Sharing the kinetic energy among the terms of the potential −1/√r + r² in four dimensions

In the continuum in four dimensions, H = −∇² + V(r) (ħ = 1, mass ½), with V(r) = −1/√r + r². Bound the lowest level E for ℓ = 0, ℓ = 2 and ℓ = 4 by splitting H into two one-term problems. Errors, in brackets, are relative to the kinetic energy.

Bounds are rounded outwards (lower ones down, upper ones up), and the scaled levels ε are rounded down. Errors come from the printed numbers.

Give each term a share x of T = −∇². The lowest level of a sum is at least the sum of the lowest levels, which by scaling are ε/x^(1/3) for −1/√r and √x ε for r². Each ε is the level for coefficients of unit size. It depends on λ, where the centrifugal term is (λ² − ¼)/r². For r², ε = 2 + 2λ. Validated node counts bound ε from below in the other cases. The best shares make ⟨T⟩ equal in the pieces' own ground states. Next, λ²/r² can have its own shares y, so that a piece's kinetic part is proportional to x(−d²/dr² − 1/(4r²)) + yλ²/r², and its own λ is λ√(y/x). The best y make the pieces agree on ⟨1/r²⟩ too. Moments are uncertified, as is a piece's slack, which is its energy in the true state minus its lowest level. Errors are measured from the middle of the true level's interval.

For ℓ = 0, λ = 1, and the true level has 3.072926 < E < 3.072927, ⟨T⟩ ≈ 2.12 and ⟨1/r²⟩ ≈ 1.08. With ε = −0.34284 and 4, equal shares give −0.432 + 2.828, or E ≥ 2.39 (32%), and ⟨T⟩ ≈ 0.288 and 2.83. Shares 0.112 and 0.888 give −0.7112 + 3.7694, or E ≥ 3.058 (0.70%), with ⟨T⟩ ≈ 2.12 and 2.12, and ⟨1/r²⟩ ≈ 1.30 and 1.06. With both kinds of share:
term | x | y | own λ | ε | level | ⟨1/r²⟩ | share of slack
−1/√r | 0.065 | 0.154 | 1.5392 | −0.28313 | −0.70418 | 1.09 | 93%
r² | 0.935 | 0.846 | 0.95122 | 3.90243 | 3.77347 | 1.09 | 7%
This sums to E ≥ 3.0692 (0.18%), so y removes 75% of the error. The radial function exp(−½(r/b)²) has ⟨H⟩ ≈ 2/b² − 0.919063/√b + 2b². At b = 0.971 that is 2.12125 − 0.93269 + 1.88568, so E ≤ 3.0743 (0.065%). The radial function exp(−½(r/b)^1.9) has ⟨H⟩ ≈ 1.807005/b² − 0.899031/√b + 2.215935b². At b = 0.923 that is 2.121075 − 0.935780 + 1.887819, so E ≤ 3.07312 (0.0091%).

For ℓ = 2, λ = 3, and the true level has 7.260488 < E < 7.260489, ⟨T⟩ ≈ 4.09 and ⟨1/r²⟩ ≈ 0.343. With ε = −0.200595 and 8, equal shares give −0.253 + 5.657, or E ≥ 5.40 (45%), and ⟨T⟩ ≈ 0.168 and 5.66. Shares 0.0457 and 0.9543 give −0.56107 + 7.81506, or E ≥ 7.2539 (0.16%), with ⟨T⟩ ≈ 4.09 and 4.09, and ⟨1/r²⟩ ≈ 0.377 and 0.341. With both kinds of share:
term | x | y | own λ | ε | level | ⟨1/r²⟩
−1/√r | 0.021 | 0.0533 | 4.7794 | −0.153627 | −0.556837 | 0.343
r² | 0.979 | 0.9467 | 2.9501 | 7.90019 | 7.816798 | 0.343
This sums to E ≥ 7.25996 (0.013%), so y removes 92% of the error. The radial function r² exp(−½(r/b)²) has ⟨H⟩ ≈ 4/b² − 0.737165/√b + 4b². At b = 0.988 that is 4.097756 − 0.741628 + 3.904576, so E ≤ 7.26071 (0.0054%).

For ℓ = 4, λ = 5, and the true level has 11.3422619 < E < 11.3422620, ⟨T⟩ ≈ 6.08 and ⟨1/r²⟩ ≈ 0.203. With ε = −0.149577 and 12, equal shares give −0.188 + 8.485, or E ≥ 8.29 (50%), and ⟨T⟩ ≈ 0.126 and 8.49. Shares 0.0272 and 0.9728 give −0.49736 + 11.83567, or E ≥ 11.3383 (0.065%), with ⟨T⟩ ≈ 6.10 and 6.08, and ⟨1/r²⟩ ≈ 0.217 and 0.203. With both kinds of share:
term | x | y | own λ | ε | level | ⟨1/r²⟩
−1/√r | 0.012 | 0.0301 | 7.9189 | −0.113153 | −0.494241 | 0.203
r² | 0.988 | 0.9699 | 4.9540 | 11.9079 | 11.836237 | 0.203
This sums to E ≥ 11.34199 (0.0045%), so y removes 93% of the error. The radial function r⁴ exp(−½(r/b)²) has ⟨H⟩ ≈ 6/b² − 0.65653734/√b + 6b². At b = 0.993 that is 6.0848903 − 0.6588474 + 5.9162940, so E ≤ 11.342337 (0.0012%).